Testing six moments of three qubits

X, Y, Z are Pauli matrices. Does any state have these means?
  (a) ⟨X₁⟩ = −0.4, ⟨X₃⟩ = 0.4, ⟨X₁X₃⟩ = −0.2, ⟨X₂Z₃⟩ = 0.4, ⟨Y₁Y₃⟩ = 0.4, ⟨Z₁X₂X₃⟩ = −0.4
  (b) ⟨X₁⟩ = −0.1, ⟨X₃⟩ = −0.5, ⟨X₁X₃⟩ = 0.4, ⟨X₂Z₃⟩ = 0.5, ⟨Y₁Y₃⟩ = 0, ⟨Z₁X₂X₃⟩ = 0.7
  (c) ⟨X₁⟩ = −0.9, ⟨X₃⟩ = 0.8, ⟨X₁X₃⟩ = −0.8, ⟨X₂Z₃⟩ = 0.2, ⟨Y₁Y₃⟩ = 0.3, ⟨Z₁X₂X₃⟩ = 0.4
  (d) ⟨X₁⟩ = 0, ⟨X₃⟩ = 0.9, ⟨X₁X₃⟩ = −0.2, ⟨X₂Z₃⟩ = −0.4, ⟨Y₁Y₃⟩ = 0.4, ⟨Z₁X₂X₃⟩ = 0

(a) For A = x₁ + x₂·iY₁Z₃ + x₃·X₂Z₃ + x₄·iZ₁Y₃ + x₅·Y₁Y₃ with real x, every state has ⟨A†A⟩ = xᵀMx ≥ 0. Here Mᵢⱼ is the real part of ⟨Oᵢ†Oⱼ⟩, for the operators O in A:
  M₁₁ = 1; M₁₂ = 0; M₁₃ = ⟨X₂Z₃⟩; M₁₄ = 0; M₁₅ = ⟨Y₁Y₃⟩
  M₂₂ = 1; M₂₃ = 0; M₂₄ = ⟨X₁X₃⟩; M₂₅ = −⟨X₃⟩
  M₃₃ = 1; M₃₄ = ⟨Z₁X₂X₃⟩; M₃₅ = 0
  M₄₄ = 1; M₄₅ = −⟨X₁⟩
  M₅₅ = 1
With the given numbers, M = [[1, 0, 0.4, 0, 0.4], [0, 1, 0, −0.2, −0.4], [0.4, 0, 1, −0.4, 0], [0, −0.2, −0.4, 1, 0.4], [0.4, −0.4, 0, 0.4, 1]]. No principal 2 × 2 minor is negative. Completing squares,
  5xᵀMx = (1/5)(5x₁ + 2x₃ + 2x₅)² + (1/5)(5x₂ − x₄ − 2x₅)² + (1/30)(−5x₃ + 12x₄ + 4x₅)² + (1/645)(−2x₃ + 43x₅)² + (289/86)x₃².

No square has a negative coefficient, which proves nothing by itself. But the means are those of 2|↑↑↑⟩ − |↑↑↓⟩ + |↑↓↑⟩ − |↓↑↑⟩ − 2|↓↓↑⟩ − 3|↓↓↓⟩ (with Z = 1 on ↑), of squared norm 20.

(b) With the given numbers, M = [[1, 0, 0.5, 0, 0], [0, 1, 0, 0.4, 0.5], [0.5, 0, 1, 0.7, 0], [0, 0.4, 0.7, 1, 0.1], [0, 0.5, 0, 0.1, 1]]. Completing squares,
  10xᵀMx = (5/2)(2x₁ + x₃)² + (1/30)(15x₃ + 14x₄)² + (1/10)(10x₂ + 4x₄ + 5x₅)² + (1/30)(−2x₄ + 15x₅)² + (26/15)x₄².

The means pass, and are those of 3|↑↑↓⟩ + 2|↑↓↑⟩ − 2|↑↓↓⟩ + |↓↑↓⟩ − |↓↓↑⟩ + |↓↓↓⟩, of squared norm 20.

(c) With the given numbers, M = [[1, 0, 0.2, 0, 0.3], [0, 1, 0, −0.8, −0.8], [0.2, 0, 1, 0.4, 0], [0, −0.8, 0.4, 1, 0.9], [0.3, −0.8, 0, 0.9, 1]]. Completing squares,
  10xᵀMx = (2/5)(5x₂ − 4x₄ − 4x₅)² + (2/5)(x₁ + 5x₃ + 2x₄)² + (1/50)(−4x₁ + 10x₄ + 13x₅)² + (1/550)(202x₁ + 11x₅)² − (714/11)x₁².

The squared forms are independent, so a negative coefficient makes xᵀMx negative for some x, and no state has these means. For example, A = 1 − X₂Z₃ + 2iZ₁Y₃ − 2Y₁Y₃ demands 10 − 2⟨X₂Z₃⟩ − 4⟨Y₁Y₃⟩ − 4⟨Z₁X₂X₃⟩ + 8⟨X₁⟩ ≥ 0, but 10 − 2·0.2 − 4·0.3 − 4·0.4 + 8·(−0.9) = −0.4.

(d) With the given numbers, M = [[1, 0, −0.4, 0, 0.4], [0, 1, 0, −0.2, −0.9], [−0.4, 0, 1, 0, 0], [0, −0.2, 0, 1, 0], [0.4, −0.9, 0, 0, 1]]. Completing squares,
  10xᵀMx = (2/5)(−2x₁ + 5x₃)² + (2/5)(−x₂ + 5x₄)² + (3/80)(16x₂ − 15x₅)² + (2/105)(21x₁ + 10x₅)² − (115/336)x₅².

No state has these means: A = 2 − 4iY₁Z₃ + X₂Z₃ − iZ₁Y₃ − 4Y₁Y₃ demands 38 + 4⟨X₂Z₃⟩ − 16⟨Y₁Y₃⟩ + 8⟨X₁X₃⟩ − 32⟨X₃⟩ − 2⟨Z₁X₂X₃⟩ − 8⟨X₁⟩ ≥ 0, but 38 + 4·(−0.4) − 16·0.4 + 8·(−0.2) − 32·0.9 = −0.4.